Quantum bond vibrations in the anion of triafulvene, C₄H₄⁻

In a Su–Schrieffer–Heeger model without Coulomb terms, 5 π electrons in all, each of spin ½, move on 4 carbon atoms, bonded along 1–2–3–4–2. The one-electron matrix h has −t on each of the 4 bonds, and each t is the coordinate of its own untruncated oscillator, with the potential (t − 1)²/κ and the quantum ω. In units of an unstrained bond's hopping, κ = 1 and ω = 0.2. Enclose the ground energy E, counted from the free oscillators' zero-point energy.

Bounds are rounded outwards (lower ones down, upper ones up), and both terms of a bond's energy are rounded so as to lower it. The tables' gaps come from the printed numbers.

At t = 1, det(x + h) = (x + 1)(x³ − x² − 3x + 1). The occupied Hückel levels are −2.170, −0.311, 1.000, the last singly, which give −3.962. A Lewis structure that doubles 1–2, at t = 2, gives E ≤ −1·3 = −3.

At any geometry the electrons' energy is at least −tr|X| + μ, with X = h − μ, and tr|X| ≤ tr(A + XA⁻¹X)/2 for every matrix A > 0. That is quadratic in the t's, so H lies above a set of softened harmonic oscillators. For μ = 0 and a diagonal A, each atom adds −A/2. A bond gains −ct², with c the mean of 1/A on its two atoms, and its ground energy is −c/(1 − κc) + (ω/2)(√(1 − κc) − 1).
A = 2.4, as in McClelland's bound, gives E ≥ −4·1.2 − 4(0.7143 + 0.0237) = −7.752. Better, take A = 1.8 on the one atom with one bond, 2.4 on the two atoms with two bonds and 2.9 on the one atom with three bonds:
one bond of type 1–3: c = 235/522, 1 − κc = 287/522, energy −0.8189 − 0.0259
one bond of type 2–2: c = 5/12, 1 − κc = 7/12, energy −0.7143 − 0.0237
two bonds of type 2–3: c = 265/696, 1 − κc = 431/696, energy −0.6149 − 0.0214
So E ≥ −(1·1.8 + 2·2.4 + 1·2.9)/2 − 1·0.8448 − 1·0.738 − 2·0.6363 = −7.6054.

From above, relaxing the bonds to t = 1 + κp, with p the bond order, moves the levels to −3.18, −0.58, 1.35, at an elastic cost of 1.115. From the unrounded levels, that determinant gives E ≤ −5.062, and mixing in states with one phonon and one electron–hole pair gives E ≤ −5.107 (20 ms). The tables give upper minus lower bound relative to the upper bound's gain over Hückel, here 1.145. The choice A = |X|, with μ at the Fermi level, makes the inequality exact at one geometry, but here μ lies on the half-filled level, so |X| is singular. The first two rows are worked above, and the last bound is a separate certificate with a full matrix A.
A | E ≥ | gap
a number | −7.752 | 231%
by number of bonds | −7.6054 | 218%
optimized (10 ms) | −5.655 | 48%

The optimized A leaves frequencies of 0.15, 0.28, 0.64, 0.73 times ω. Against the determinant it loses 0.593, 63% of that in the potential's minimum and 37% in zero-point energy, while the phonon admixture gains 0.045. Uncertified:
bonds | relaxed t | mean t in the lower bound
1–2 | 1.82 | 1.76
2–3 | 1.40 | 1.37
2–4 | 1.40 | 1.38
3–4 | 1.35 | 1.41

one change | range of relaxed t | E ≥, optimized A | E ≤ | gap
ω = 0.03 | as above | −5.459 | −5.070 | 35%
ω = 0.3 | as above | −5.762 | −5.126 | 55%
ω = 0.5 | as above | −5.958 | −5.159 | 67%
ω = 1 | as above | −6.376 | −5.220 | 92%
κ = 0.1 | 1.03 to 1.08 | −4.196 | −4.078 | 102%
κ = 0.2 | 1.06 to 1.15 | −4.370 | −4.193 | 77%
κ = 0.3 | 1.10 to 1.23 | −4.536 | −4.308 | 66%
κ = 1.2 | 1.43 to 1.99 | −5.977 | −5.336 | 47%
κ = 1.5 | 1.55 to 2.26 | −6.465 | −5.679 | 46%